Delsarte–Yudin bounds for 89 particles on the sphere S² with the Riesz repulsion 1/√r

N = 89 classical particles lie on the unit sphere in ℝ³, and r is the chord between two. The energy E sums 1/√r over all 3916 pairs, and E₀ is its minimum.

Bounds are rounded outwards (lower ones down, upper ones up). Gaps come from the printed bounds, and shares of the gap are rounded so that they add up.

With t = x·y = 1 − r²/2, a pair has f(t) = 1/(2 − 2t)^(1/4). The zonal polynomials of S² are P₁ = t, P₂ = (3t² − 1)/2, P₃ = (5t³ − 3t)/2, P₄ = (35t⁴ − 30t² + 3)/8, P₅ = (63t⁵ − 70t³ + 15t)/8, P₆ = (231t⁶ − 315t⁴ + 105t² − 5)/16, P₇ = (429t⁷ − 693t⁵ + 315t³ − 35t)/16, … By the addition theorem, each structure factor S_k = 1 + (2/89) Σ_pairs P_k(t) is a sum of squares. For h = Σ c_k P_k,
E = 3960.5 c₀ − 44.5 h(1) + Σ_pairs (f − h) + 44.5 Σ_(k≥1) c_k S_k,
so E₀ ≥ 3960.5 c₀ − 44.5 h(1) if h ≤ f and c₁, c₂, … ≥ 0.

Where should h touch f? The uniform moments are ⟨t^j⟩ = 0, 1/3, 0, 1/5, 0, 1/7, 0, 1/9, 0, … If S₁ to S_m vanished, a particle's 88 partners would have Σ t^j = 89⟨t^j⟩ − 1 = −1, 86/3, −1, 84/5, −1, 82/7, −1, 80/9, −1, … up to j = m. Rule m, the Gauss or Radau quadrature for these sums, puts w partners at each root t of a polynomial. As f's derivatives are nonnegative, its Hermite interpolant there is an h ≤ f. Each has c_k ≥ 0, and proves E₀ ≥ 44.5 Σ w f. The last column is the rule's own 1 + Σ w P_(m+1)(t), which no real configuration can make negative. The table skips some m, and its entries are calculated from the unrounded t and w.
m | polynomial | t (w) | f(t) | lower bound | S_(m+1)
1 | 88t + 1 | −0.011 (88) | 0.8385 | 3283 | −43
2 | (t + 1)(261t − 83) | −1 (21.99), 0.318 (66.01) | 0.7071, 0.9253 | 3410 | −47
3 | 255t² + 6t − 83 | −0.582 (43.97), 0.559 (44.03) | 0.7497, 1.032 | 3488 | −33
4 | (t + 1)(415t² − 154t − 83) | −1 (9.77), −0.299 (45.05), 0.670 (33.18) | 0.7071, 0.7877, 1.109 | 3524.3 | −35
6 | (t + 1)(2695t³ − 1035t² − 1155t + 207) | −1 (5.49), −0.581 (28.87), 0.165 (34.1), 0.800 (19.54) | 0.7071, 0.7499, 0.8797, 1.257 | 3564.2 | −28
7 | 2555t⁴ + 140t³ − 2130t² − 60t + 207 | −0.863 (15.26), −0.349 (28.61), 0.321 (28.63), 0.837 (15.51) | 0.7197, 0.7802, 0.9264, 1.323 | 3574.9 | −23
11 | 12243t⁶ + 1386t⁵ − 16065t⁴ − 1260t³ + 5145t² + 210t − 235 | −0.934 (7.46), −0.668 (15.72), −0.254 (20.4), 0.213 (20.42), 0.629 (15.86), 0.902 (8.14) | 0.7131, 0.7399, 0.7946, 0.8928, 1.077, 1.502 | 3591.19 | −16
15 | degree 8 | −0.963 (4.25), −0.808 (9.34), …, 0.457 (13.78), 0.731 (10.44), 0.918 (6.07) | 0.7105, 0.7252, …, 0.9794, 1.168, 1.572 | 3593.919 | −6.1
16 | degree 9 | −1 (0.98), −0.920 (5.87), …, 0.473 (13.07), 0.736 (10.09), 0.919 (5.99) | 0.7071, 0.7143, …, 0.9872, 1.173, 1.575 | 3593.976 | 1.1
At m = 17, the rule has a root outside (−1, 1). Rule 16 has S₁₈ = 20, S₁₉ = −1.4, S₂₀ = −6.1, S₂₁ = 0.33, S₂₂ = −0.37.

For an explicit h of degree 6, round the nodes to −1, −0.6, −0.6, 0.2, 0.2, 0.8, 0.8 (doubled where h is tangent). Calculated unrounded and shown to 4 decimals, f's divided differences are
order 0: 0.7071, 0.7477, 0.7477, 0.8891, 0.8891, 1.2574, 1.2574
order 1: 0.1014, 0.1168, 0.1768, 0.2779, 0.6138, 1.5718
order 2: 0.0385, 0.075, 0.1263, 0.5599, 1.5966
order 3: 0.0304, 0.0641, 0.3098, 1.7278
order 4: 0.0281, 0.1755, 1.0129
order 5: 0.0819, 0.5981
order 6: 0.2868
h = 0.7071 + 0.1014(t + 1) + 0.0385(t + 1)(t + 0.6) + 0.0304(t + 1)(t + 0.6)² + 0.0281(t + 1)(t + 0.6)²(t − 0.2) + 0.0819(t + 1)(t + 0.6)²(t − 0.2)² + 0.2868(t + 1)(t + 0.6)²(t − 0.2)²(t − 0.8)
= 0.8384 + 0.228t + 0.1394t² − 0.0702t³ − 0.031t⁴ + 0.3687t⁵ + 0.2868t⁶
= 0.9197 + 0.3439 P₁ + 0.2118 P₂ + 0.1358 P₃ + 0.0823 P₄ + 0.0468 P₅ + 0.0199 P₆.
Here f − h = (t + 1)(t + 0.6)²(t − 0.2)²(t − 0.8)² f⁽⁷⁾(ξ)/5040 ≥ 0, h(1) = 1.7602 and E₀ ≥ 3564.

Rule 16 violates S₁₉ ≥ 0. Linear programs go further, with h ≤ f proved in interval arithmetic.
degree | k > 16 held at S_k ≈ 0 | nearest shells t (w) with w ≥ 0.01, uncertified | lower bound | next S_k ≤ −0.002 (k ≤ 42) | seconds
19 | 19 | 0.474 (13.05), 0.736 (10.09), 0.919 (5.99) | 3593.977 | S₂₀ = −7.5 | 0.1
20 | 19, 20 | 0.478 (12.83), 0.737 (10.02), 0.919 (5.98) | 3593.984 | S₂₁ = −6.3 | 0.1
21 | 19, 20, 21 | 0.482 (12.49), 0.738 (9.95), 0.919 (5.97) | 3593.990 | S₂₂ = −9.5 | 0.2
22 | 19, 20, 21, 22 | 0.495 (11.38), 0.74 (9.79), 0.919 (5.95) | 3594.000 | S₂₃ = −9.3 | 0.1
42 | 19, 20, 21, 22, 23, 24, 25, 26, 27, 28, 29, 32, 33, 34, 37, 38, 39, 40, 41, 42 | 0.692 (5.52), 0.767 (5.36), 0.92 (5.82) | 3594.051 | – | 0.3

The best of 1000 numerical descents has, numerically, the point group C2, 45 kinds of site and the Delaunay coordinations 5 (×12), 6 (×77), with t from −1 to 0.933. Its verified energy gives 3594.051 ≤ E₀ ≤ 3594.237. Random positions average 3692.04, so the correlation energy (the amount that the upper bound saves) is 97.80. Relative to the correlation energy, the gap is 318% at degree 1, 188% at 2, 109% at 3, 72% at 4, 31% at 6, 20% at 7, 3.1% at 11, 0.33% at 15, 0.27% at 16, 0.27% at 19, 0.26% at 20, 0.25% at 21, 0.24% at 22 and 0.19% at 42.

Of the remaining gap of 0.186, Σ (f − h) supplies 42.5% (all shares are uncertified, and from unrounded values). Here the trial's pairs are assigned to the relaxed optimum's nearest shell in t, for the first 7 of 19:
r | partners, relaxed | partners, trial | share of gap
0.401 | 5.82 | 5.87 | 39.4%
0.683 | 5.36 | 5.46 | 2.5%
0.784 | 5.52 | 5.69 | 0.4%
1.015 | 9.49 | 9.39 | 0.2%
1.134 | 4.96 | 5.37 | under 0.1%
1.282 | 4.06 | 3.69 | under 0.1%
1.328 | 8.03 | 7.75 | under 0.1%
The S_k supply 57.5%, with 26.8% from those that the next table leaves out. Forbidding P_k at degree 42 adds the last column to the relative gap. A 0 means zero within the solvers' tolerance.
k | c_k | relaxed S_k | trial S_k | share of gap | loss
1 | 0.378 | 0 | 0 | 0% | 692%
2 | 0.263 | 0 | 9.7×10⁻⁶ | 0.1% | 274%
13 | 0.00604 | 0 | 0.047 | 6.8% | 1.4%
14 | 0.00307 | 0 | 0.047 | 3.5% | 0.66%
15 | 0.00127 | 0 | 0.11 | 3.4% | 0.26%
16 | 0.000343 | 0 | 1.1 | 8.7% | 0.021%
17 | 0 | 7.8 | 7.9 | 0% | 0
18 | 0 | 7.1 | 3.9 | 0% | 0
19 | 0.000156 | 0 | 0.46 | 1.7% | 0.026%
20 | 0.000338 | 0 | 0.79 | 6.5% | 0.041%

No slack term can exceed the gap, so a ground state has every r ≥ 0.19 (by interval bounds on the last f − h; the trial's least is 0.367) and S₁ ≤ 0.186/(44.5c₁) ≤ 0.012, or |Σx| ≤ 1.1.